Beyond T2 with three-electron density matrices: H₃Se⁺, (8e, 7o)

The model geometry is C3v, with these bond lengths in Å: each Se–H 1.48. Angle: H1–Se–H2 93°. H is the Coulomb Hamiltonian of 8 electrons in the 7 natural orbitals of a ¹A′ CASSCF/cc-pVDZ solution, with 14 inner orbitals (10 a′, 4 a″) kept full. This finite model is defined by its integrals in double precision, and its lower bounds say nothing about the continuum.

Orbitals (Cs labels; main atomic weights):
1 (a′): on Se; Se 4s 82%, H 1s 13%
2 (a′): σ(Se–H); Se 4p 73%, H 1s 26%
3 (a′): σ(Se–H1); Se 4p 53%, H1 1s 29%
4 (a″): σ(Se–H2, Se–H3); Se 4p 53%, H2/H3 1s 44%
5 (a′): σ*(Se–H1); Se 4p 45%, H1 1s 35%
6 (a″): σ*(Se–H2, Se–H3); H2/H3 1s 52%, Se 4p 45%
7 (a′): σ*(Se–H); H 1s 54%, Se 4p 22%

The determinant Φ with occupations |2222000⟩ lies at −2401.2493 hartree. E is H's lowest singlet eigenvalue, in millihartree (mEh) from there, and −E will be called the correlation energy. How much of the gap that the two-electron conditions leave do the four three-electron conditions close, and which of them matter?

Energy bounds are rounded outwards (lower ones down, upper ones up). The gaps and percentages that follow come from the printed numbers.

⟨H⟩ is linear in the one- and two-electron density matrices (the moments), so its minimum under conditions that every state obeys is a lower bound, here certified in interval arithmetic. The minimizing moments are called the optimum. With annihilators a, occupations n = a†a and their total N, ⟨B†B⟩ ≥ 0 for any linear combination B of monomials aa (D), a†a† (Q) or a†a (G). For aaa (T1) or a†aa (T2), the three-electron terms cancel in ⟨B†B + BB†⟩ ≥ 0. The moments are spin-invariant, and obey the sum rules ⟨X(N − 8)⟩ = ⟨XS_z⟩ = 0 for X = 1 or a†a.

Full CI (260 ¹A′ functions) gives a state Ψ with the leading weights |2222000⟩ 0.953, |2202200⟩ 0.0068, |2220020⟩ 0.0068, |2112101⟩ 0.0044, |2121011⟩ 0.0044, |2211110⟩ 0.0035. Ψ proves E ≤ −57.6464 and is numerically exact, so a lower bound's gap to that is its own slack. With two-electron moments alone:
conditions | E ≥ | gap | gap over −E | seconds
DQG | −63.85 | 6.2036 | 11% | 0.2
DQG+T1 | −59.65 | 2.0036 | 3.5% | 0.5
DQG+T1+T2 | −57.6970 | 0.0506 | 0.088% | 2.3

T1 and T2 each ask only that a sum of two squares be positive. With three-electron moments as further unknowns, each square can be held positive alone: ⟨B†B⟩ ≥ 0 for B of type aaa (D3) and a†a†a† (Q3), which add up to T1, and a†aa (E3) and a†a†a (F3), which add up to T2. The sum rules, now also with X = a†a†aa, tie the 56 electron triples to the 28 pairs. The unknowns grow from 365 to 3,903, and the new conditions are matrices of these sizes, by spatial symmetry.
operators | a′ | a″
D3, Q3, spin 1/2 | 60 | 52
D3, Q3, spin 3/2 | 15 | 20
E3, F3, spin 1/2 | 185 | 158
E3, F3, spin 3/2 | 75 | 72

Each line below adds some of them to DQG+T1+T2. An eigenvalue is the least value of a condition's mean square over B with coefficients of norm 1, and the last column has those below −10⁻⁵ of the conditions left out, at the optimum found. That optimum is uncertified. Its three-electron moments do not enter ⟨H⟩ and need not be unique, so one violated inequality can sometimes be mended at no cost, even where the whole condition cannot.
added | E ≥ | gap over −E | share of the DQG+T1+T2 gap closed | seconds | eigenvalues
D3 and Q3 | −57.6955 | 0.085% | 3.0% | 75 | E3 −0.00060, F3 −0.00062
E3 | −57.6807 | 0.060% | 32% | 77 | Q3 −0.00051, F3 −0.00072
F3 | −57.6658 | 0.034% | 62% | 75 | D3 −0.00005, E3 −0.00011
E3 and F3 | −57.6502 | 0.0066% | 92% | 95 | –
all four | −57.6500 | 0.0062% | 93% | 92 | –

With D3 and Q3, the optimum violates F3, for example on orbitals 1 [on Se], 2 [σ(Se–H)], 5 [σ*(Se–H1)], 6 [σ*(Se–H2, Se–H3)] and 7 [σ*(Se–H)]. Take B₁ = a†₆↑a†₇↑a₆↓, B₂ = a†₅↑a†₇↑a₅↓ and B₃ = a†₁↑a†₂↑a₇↓.
rounded mean of | Ψ | optimum
B₁†B₁ = (1−n₆↑)n₆↓(1−n₇↑) = n₆↓ − n₆↑n₆↓ − n₆↓n₇↑ + n₆↑n₆↓n₇↑ | 0.003106 | 0.003134
B₂†B₂ = (1−n₅↑)n₅↓(1−n₇↑) | 0.003106 | 0.003134
B₃†B₃ = (1−n₁↑)(1−n₂↑)n₇↓ | 0.000012 | 0.000012
B₁†B₂ = (1−n₇↑)a†₅↑a†₆↓a₆↑a₅↓ | −0.003091 | −0.003122
B₁†B₃ = a†₆↓a₇↑a₆↑a†₁↑a†₂↑a₇↓ = a†₁↑a†₂↑a†₆↓a₇↓a₇↑a₆↑ | 0.000000 | −0.000045
B₂†B₃ = a†₅↓a₇↑a₅↑a†₁↑a†₂↑a₇↓ = a†₁↑a†₂↑a†₅↓a₇↓a₇↑a₅↑ | 0.000000 | −0.000045
For B = B₁ + B₂ + B₃, the last column gives ⟨B†B⟩ = 0.003134 + 0.003134 + 0.000012 − 2×0.003122 − 2×0.000045 − 2×0.000045 = −0.000144, against 0.000042 in Ψ. T2 lets this pass, because the optimum's ⟨BB†⟩ is about 0.98, which makes up for it. Imposing this 3×3 block alone gains next to nothing.

With E3, the optimum violates F3, for example on orbitals 1 [on Se], 2 [σ(Se–H)], 3 [σ(Se–H1)] and 4 [σ(Se–H2, Se–H3)]. Take B₁ = a†₂↑a†₃↑a₄↓ and B₂ = a†₁↑a†₄↑a₃↓.
rounded mean of | Ψ | optimum
B₁†B₁ = (1−n₂↑)(1−n₃↑)n₄↓ = n₄↓ − n₂↑n₄↓ − n₃↑n₄↓ + n₂↑n₃↑n₄↓ | 0.00011 | 0.00012
B₂†B₂ = (1−n₁↑)n₃↓(1−n₄↑) | 0.00003 | 0.00005
B₁†B₂ = a†₄↓a₃↑a₂↑a†₁↑a†₄↑a₃↓ = a†₁↑a†₄↑a†₄↓a₃↓a₃↑a₂↑ | −0.00001 | 0.00023
In the last column the cross term's size exceeds the Cauchy–Schwarz limit √(0.00012×0.00005) = 0.00008. For B = B₁ − B₂, ⟨B†B⟩ = 0.00012 + 0.00005 − 2×0.00023 = −0.00029, against 0.00016 in Ψ. T2 lets this pass, because the optimum's ⟨BB†⟩ is about 0.023, which makes up for it. Imposing this 2×2 block alone gains next to nothing.

The optima can be compared with Ψ. In this selection, n with no arrow counts both spins, and S is an orbital's spin.
rounded mean of | Ψ | all four | DQG+T1+T2 | DQG
n₁ | 1.995 | 1.995 | 1.995 | 1.990
n₂ | 1.975 | 1.975 | 1.975 | 1.974
n₃, n₄ | 1.967 | 1.967 | 1.967 | 1.964
n₅, n₆ | 0.036 | 0.036 | 0.036 | 0.041
n₇ | 0.023 | 0.023 | 0.023 | 0.025
a†₅↑a†₅↓a₃↓a₃↑ | −0.083 | −0.083 | −0.083 | −0.090
a†₅↑a†₅↓a₂↓a₂↑ | −0.039 | −0.039 | −0.039 | −0.033
a†₇↑a†₇↓a₂↓a₂↑ | −0.037 | −0.037 | −0.037 | −0.052
S₂·S₃ | −0.005 | −0.005 | −0.005 | −0.004
S₅·S₆ | −0.005 | −0.005 | −0.005 | −0.004

So −57.6500 ≤ E ≤ −57.6464. The three-electron conditions divide the gap by about 0.0506/0.0036 = 14, for 40 times the run time.